Mean-field theory and entanglement in the transverse-field Ising model on a triangle with a tail

Each site has a spin ½ with Pauli matrices X, Y, Z, and a string is a product of these. Is the lowest energy of a product of single-site states also a lower bound on the lowest eigenvalue E₀?
  (a) H = −2Z₁Z₂ + 3Z₁Z₃ + 3Z₂Z₃ − Z₃Z₄ − 3X₁ − 3X₂ − 2X₃ − 3X₄
  (b) H = 2Z₁Z₂ + Z₁Z₃ + Z₂Z₃ + Z₃Z₄ − 3X₁ − 3X₂ − 3X₃ − 5X₄
  (c) H = 4Z₁Z₂ + 4Z₁Z₃ + 4Z₂Z₃ + 4Z₃Z₄ − 4X₁ − 4X₂ − 5X₃ − 4X₄

Bounds are rounded outwards (lower ones down, upper ones up). Percentages come from the rounded numbers as printed.

(a) Such a product, with Bloch vectors (xᵢ, yᵢ, zᵢ), has the energy E = −2z₁z₂ + 3z₁z₃ + 3z₂z₃ − z₃z₄ − 3x₁ − 3x₂ − 2x₃ − 3x₄. Each vector has length at most 1, so with one Lagrange multiplier for each site,
  L = (11/2)(x₁² + z₁²) + (11/2)(x₂² + z₂²) + 6(x₃² + z₃²) + (7/2)(x₄² + z₄²) ≤ 41/2,
and completing the squares gives
  2E + L + 1504/231 = (2/3)(3x₃ − 1)² + (1/14)(7x₄ − 6)² + (1/14)(−2z₃ + 7z₄)² + (1/22)(11x₁ − 6)² + (1/22)(11x₂ − 6)² + (1/22)(11z₁ − 4z₂ + 6z₃)² + (15/154)(7z₂ + 6z₃)² + (4/7)z₃².
So every product of single-site states, and every mixture of them, has E ≥ −(41/2 + 1504/231)/2 ≥ −13.5055.

Now allow entanglement, and take these blocks side by side (unnormalized, with Z = 1 on ↑):
  |↑↑↑⟩ + 3|↑↑↓⟩ + |↑↓↑⟩ + |↑↓↓⟩ + |↓↑↑⟩ + |↓↑↓⟩ + 3|↓↓↑⟩ + |↓↓↓⟩ on sites 1, 2 and 3, with ⟨X₁⟩ = ⟨X₂⟩ = ⟨X₃⟩ = ⟨Z₁Z₂⟩ = 2/3, ⟨Z₃⟩ = 0, ⟨Z₁Z₃⟩ = ⟨Z₂Z₃⟩ = −2/3
  |↑⟩ + |↓⟩ on site 4, with ⟨X₄⟩ = 1, ⟨Z₄⟩ = 0
A term's mean is the product of its parts' means in the blocks. This gives ⟨H⟩ = −2·(2/3) + 3·(−2/3) + 3·(−2/3) − 3·(2/3) − 3·(2/3) − 2·(2/3) − 3 = −41/3 ≤ −13.6666. That is 1.2% deeper than the bound on products. So mean-field theory gives no lower bound, and every ground state is entangled.

On any set of mutually anticommuting strings P, Σ⟨P⟩² ≤ 1, because the operator Σ⟨P⟩P has the mean Σ⟨P⟩² and squares to that same number. These inequalities can be added with weights. The weighted sets
  2 × {Z₁Z₂, X₁}
  1 × {Z₁Z₃, X₁}
  2 × {Z₁Z₃, X₃}
  3 × {Z₂Z₃, X₂}
  2 × {Z₃Z₄, X₄}
add up to 2⟨Z₁Z₂⟩² + 3⟨Z₁Z₃⟩² + 3⟨Z₂Z₃⟩² + 2⟨Z₃Z₄⟩² + 3⟨X₁⟩² + 3⟨X₂⟩² + 2⟨X₃⟩² + 2⟨X₄⟩² ≤ 10. By Cauchy–Schwarz, with each squared coupling divided by its coefficient in that sum,
  ⟨H⟩² ≤ 10·(4/2 + 9/3 + 9/3 + 1/2 + 9/3 + 9/3 + 4/2 + 9/2) = 210,
so all states have ⟨H⟩ ≥ −√210 ≥ −14.4914.

Hence −14.4914 ≤ E₀ ≤ −13.6666, a gap of 6.0% of the trial energy's depth below the spectrum's mean (at 0). Numerically (uncertified) E₀ ≈ −13.8431, so the lower bound has 79% of the slack.

(b) Here E = 2z₁z₂ + z₁z₃ + z₂z₃ + z₃z₄ − 3x₁ − 3x₂ − 3x₃ − 5x₄. With
  L = 3(x₁² + z₁²) + 3(x₂² + z₂²) + 3(x₃² + z₃²) + 5(x₄² + z₄²) ≤ 14,
we have
  2E + L + 14 = 3(x₁ − 1)² + 3(x₂ − 1)² + 3(x₃ − 1)² + 5(x₄ − 1)² + (1/5)(z₃ + 5z₄)² + (1/3)(3z₁ + 2z₂ + z₃)² + (1/15)(5z₂ + z₃)² + (12/5)z₃².
So every product of single-site states has E ≥ −(14 + 14)/2 = −14.

Now allow entanglement, and take these blocks side by side:
  3|↑↑↑⟩ + 4|↑↑↓⟩ + 5|↑↓↑⟩ + 5|↑↓↓⟩ + 5|↓↑↑⟩ + 5|↓↑↓⟩ + 4|↓↓↑⟩ + 3|↓↓↓⟩ on sites 1, 2 and 3, with ⟨X₁⟩ = ⟨X₂⟩ = 14/15, ⟨X₃⟩ = 74/75, ⟨Z₃⟩ = 0, ⟨Z₁Z₂⟩ = −1/3, ⟨Z₁Z₃⟩ = ⟨Z₂Z₃⟩ = −7/75
  |↑⟩ + |↓⟩ on site 4, with ⟨X₄⟩ = 1, ⟨Z₄⟩ = 0
This gives ⟨H⟩ = 2·(−1/3) − 7/75 − 7/75 − 3·(14/15) − 3·(14/15) − 3·(74/75) − 5 = −1081/75 ≤ −14.4133. That is 3.0% deeper than the bound on products, so the ground state is entangled.

The weighted sets
  4 × {Z₁Z₂, X₁}
  2 × {Z₁Z₂, X₂}
  3 × {Z₁Z₃, X₃}
  2 × {Z₂Z₃, X₂}
  1 × {Z₂Z₃, X₃}
  6 × {Z₃Z₄, X₄}
add up to 6⟨Z₁Z₂⟩² + 3⟨Z₁Z₃⟩² + 3⟨Z₂Z₃⟩² + 6⟨Z₃Z₄⟩² + 4⟨X₁⟩² + 4⟨X₂⟩² + 4⟨X₃⟩² + 6⟨X₄⟩² ≤ 18. By Cauchy–Schwarz,
  ⟨H⟩² ≤ 18·(4/6 + 1/3 + 1/3 + 1/6 + 9/4 + 9/4 + 9/4 + 25/6) = 447/2,
so all states have ⟨H⟩ ≥ −√894/2 ≥ −14.9500.

Hence −14.9500 ≤ E₀ ≤ −14.4133, a gap of 3.7% of the trial energy's depth below the spectrum's mean (at 0). Numerically E₀ ≈ −14.4835, so the lower bound has 87% of the slack.

(c) Here E = 4z₁z₂ + 4z₁z₃ + 4z₂z₃ + 4z₃z₄ − 4x₁ − 4x₂ − 5x₃ − 4x₄. With
  L = 5(x₁² + z₁²) + 5(x₂² + z₂²) + 8(x₃² + z₃²) + 5(x₄² + z₄²) ≤ 23,
we have
  2E + L + 509/40 = (1/5)(5x₁ − 4)² + (1/5)(5x₂ − 4)² + (1/5)(5x₄ − 4)² + (1/5)(4z₃ + 5z₄)² + (1/8)(8x₃ − 5)² + (1/5)(5z₁ + 4z₂ + 4z₃)² + (2/5)(z₂ + 2z₃)² + (7/5)z₂².
So every product of single-site states has E ≥ −(23 + 509/40)/2 = −17.8625.

Now allow entanglement, and start from the state with X₁ = X₂ = X₃ = X₄ = 1. With c = cos θ and s = sin θ, U = exp(iθG/2) has U†PU = cP + i·sPG if P anticommutes with G. Apply U in turn for
  G = Z₁Y₂, c₁ = 15/17, s₁ = −8/17
  G = Z₃Y₄, c₂ = 12/13, s₂ = −5/13
  G = Y₂Z₃, c₃ = 12/13, s₃ = −5/13
Only products of the fixed strings have nonzero means in the starting state, so ⟨Z₁Z₂⟩ = s₁c₃ = −96/221, ⟨Z₁Z₃⟩ = 0, ⟨Z₂Z₃⟩ = c₁s₃ = −75/221, ⟨Z₃Z₄⟩ = s₂ = −5/13, ⟨X₁⟩ = c₁ = 15/17, ⟨X₂⟩ = c₁c₃ = 180/221, ⟨X₃⟩ = c₂c₃ = 144/169, ⟨X₄⟩ = c₂ = 12/13. This gives ⟨H⟩ = 4·(−96/221) + 4·(−75/221) + 4·(−5/13) − 4·(15/17) − 4·(180/221) − 5·(144/169) − 4·(12/13) ≤ −19.3734. That is 8.5% deeper than the bound on products, so the ground state is entangled.

The weighted sets
  1 × {Z₁Z₂, X₁}
  1 × {Z₁Z₃, X₃}
  1 × {Z₂Z₃, X₂}
  1 × {Z₃Z₄, X₄}
add up to ⟨Z₁Z₂⟩² + ⟨Z₁Z₃⟩² + ⟨Z₂Z₃⟩² + ⟨Z₃Z₄⟩² + ⟨X₁⟩² + ⟨X₂⟩² + ⟨X₃⟩² + ⟨X₄⟩² ≤ 4. By Cauchy–Schwarz,
  ⟨H⟩² ≤ 4·(16 + 16 + 16 + 16 + 16 + 16 + 25 + 16) = 548,
so all states have ⟨H⟩ ≥ −2√137 ≥ −23.4094.

Hence −23.4094 ≤ E₀ ≤ −19.3734, a gap of 21% of the trial energy's depth below the spectrum's mean (at 0). Numerically E₀ ≈ −19.6877, so the lower bound has 92% of the slack.